Certified correlations of the spin-½ Heisenberg ladder with unequal diagonals

Each cell n ∈ ℤ has spins aₙ and bₙ of length ½ (ħ = 1), and

H = Σₙ [−aₙ·aₙ₊₁ − bₙ·bₙ₊₁ + 0.5 aₙ·bₙ + aₙ·bₙ₊₁ + 0.75 bₙ·aₙ₊₁].

Bound the mean of O = aₙ·bₙ, averaged over n, in every ground state, and then other correlations.

Bounds, including those on probabilities, are rounded outwards (lower ones down, upper ones up). Widths and probabilities come from the printed bounds.

The spectrum of O runs from −0.75 to 0.25. A matrix-product state of bond dimension χ = 48 has energy at most U = −1.3077 per cell. A ground state of H is a trial state for H + tΣₙO, so if that operator's energy is at least L(t), then t⟨O⟩ ≥ L(t) − U.

For t = 2, that operator is the sum of the translates of

K = −0.75 a₁·a₂ − 0.25 a₂·a₃ − b₁·b₂ + 0.5 a₁·b₁ + 2 a₂·b₂ + a₁·b₂ − 0.25 b₁·a₂ + b₂·a₃.

The sectors of K begin at −2.41801 for total spin ½, −1.897 for 3/2 and 0.5625 for 5/2. So ⟨O⟩ ≥ (−2.419 + 1.3077)/2 ≥ −0.556.

For t = −1, take

K = −1.2 a₁·a₂ + 0.2 a₂·a₃ − b₁·b₂ − 0.55 a₁·b₁ + 0.05 a₂·b₂ + a₁·b₂ + 0.05 b₁·a₂ + 0.7 b₂·a₃.

The sectors of K begin at −1.134 for total spin ½, −1.124 for 3/2 and −0.1875 for 5/2. So ⟨O⟩ ≤ (−1.134 + 1.3077)/(−1) ≤ −0.173.

Averaged over translations, any state's density matrix on the consecutive sites a₁, b₁, a₂, b₂, a₃, b₃, a₄, b₄, a₅, b₅ (written a₁…b₅) has equal marginals on its first and last eight spins. Minimizing the energy over all such matrices, at round values of t picked with hindsight from the optimization below, gives:

t | L(t) | ⟨O⟩
−2 | −0.898 | ≤ −0.204
−1 | −1.060 | ≤ −0.247
−0.5 | −1.190 | ≤ −0.235
0.5 | −1.551 | ≥ −0.487
1 | −1.783 | ≥ −0.476
2 | −2.338 | ≥ −0.516

With t optimized for each side, and shown rounded, the interval closes as follows. Each row rests on separate certificates, which are not printed. Widths are fractions of the operator's spectral range.

best cluster tried of each length, by L(0) | L(0) | best t (lower, upper) | ⟨O⟩ | width | time
a₁…b₂ | −1.717 | 3.54, −2.52 | −0.645 to 0.002 | 65% | 0.05 s
a₁…a₃ | −1.450 | 1.63, −1.245 | −0.552 to −0.188 | 36% | 0.06 s
a₁…b₃ | −1.450 | 1.63, −1.57 | −0.552 to −0.198 | 35% | 0.08 s
a₁…a₄ | −1.383 | 1.08, −1.03 | −0.503 to −0.216 | 29% | 0.1 s
a₁…b₄ | −1.383 | 1.08, −1.03 | −0.503 to −0.216 | 29% | 0.1 s
a₁…a₅ | −1.353 | 0.80, −0.83 | −0.473 to −0.250 | 22% | 0.3 s
a₁…b₅ | −1.353 | 0.80, −0.83 | −0.473 to −0.250 | 22% | 1 s

Without any U, a₁…b₅ allows −0.75 to 0.25; with U = −1.062 (χ = 1), −0.635 to −0.082; with U = −1.159 (χ = 2), −0.589 to −0.135; with U = −1.279 (χ = 4), −0.504 to −0.219; with U = −1.3026 (χ = 8), −0.479 to −0.244.

The same method bounds other means. The last two columns, from the density matrix that gives L(0) and from the trial state, are uncertified.

operator | spectral range | proved on a₁…b₅ | width | at L(0) | trial state
aₙ·aₙ₊₁ | 1 | 0.199 to 0.25 | 5.1% | 0.236 | 0.229
aₙ·bₙ | 1 | −0.473 to −0.250 | 22% | −0.360 | −0.366
aₙ·bₙ₊₁ | 1 | −0.550 to −0.307 | 24% | −0.430 | −0.407
bₙ·aₙ₊₁ | 1 | −0.481 to −0.233 | 25% | −0.361 | −0.346
bₙ·aₙ₊₂ | 1 | −0.366 to −0.148 | 22% | −0.260 | −0.215
aₙ·aₙ₊₂ | 1 | 0.167 to 0.25 | 8.3% | 0.229 | 0.197
aₙ·bₙ₊₂ | 1 | −0.372 to −0.162 | 21% | −0.269 | −0.226
bₙ·aₙ₊₃ | 1 | −0.372 to −0.110 | 26% | −0.269 | −0.164
aₙ·aₙ₊₃ | 1 | 0.119 to 0.25 | 13% | 0.229 | 0.157

These averages over n have consequences. The spins aₙ and bₙ₊₁ are entangled for at least some n, as −0.307 < −0.25, the limit for separable states, and form a singlet with mean probability 55.7 to 80.0%.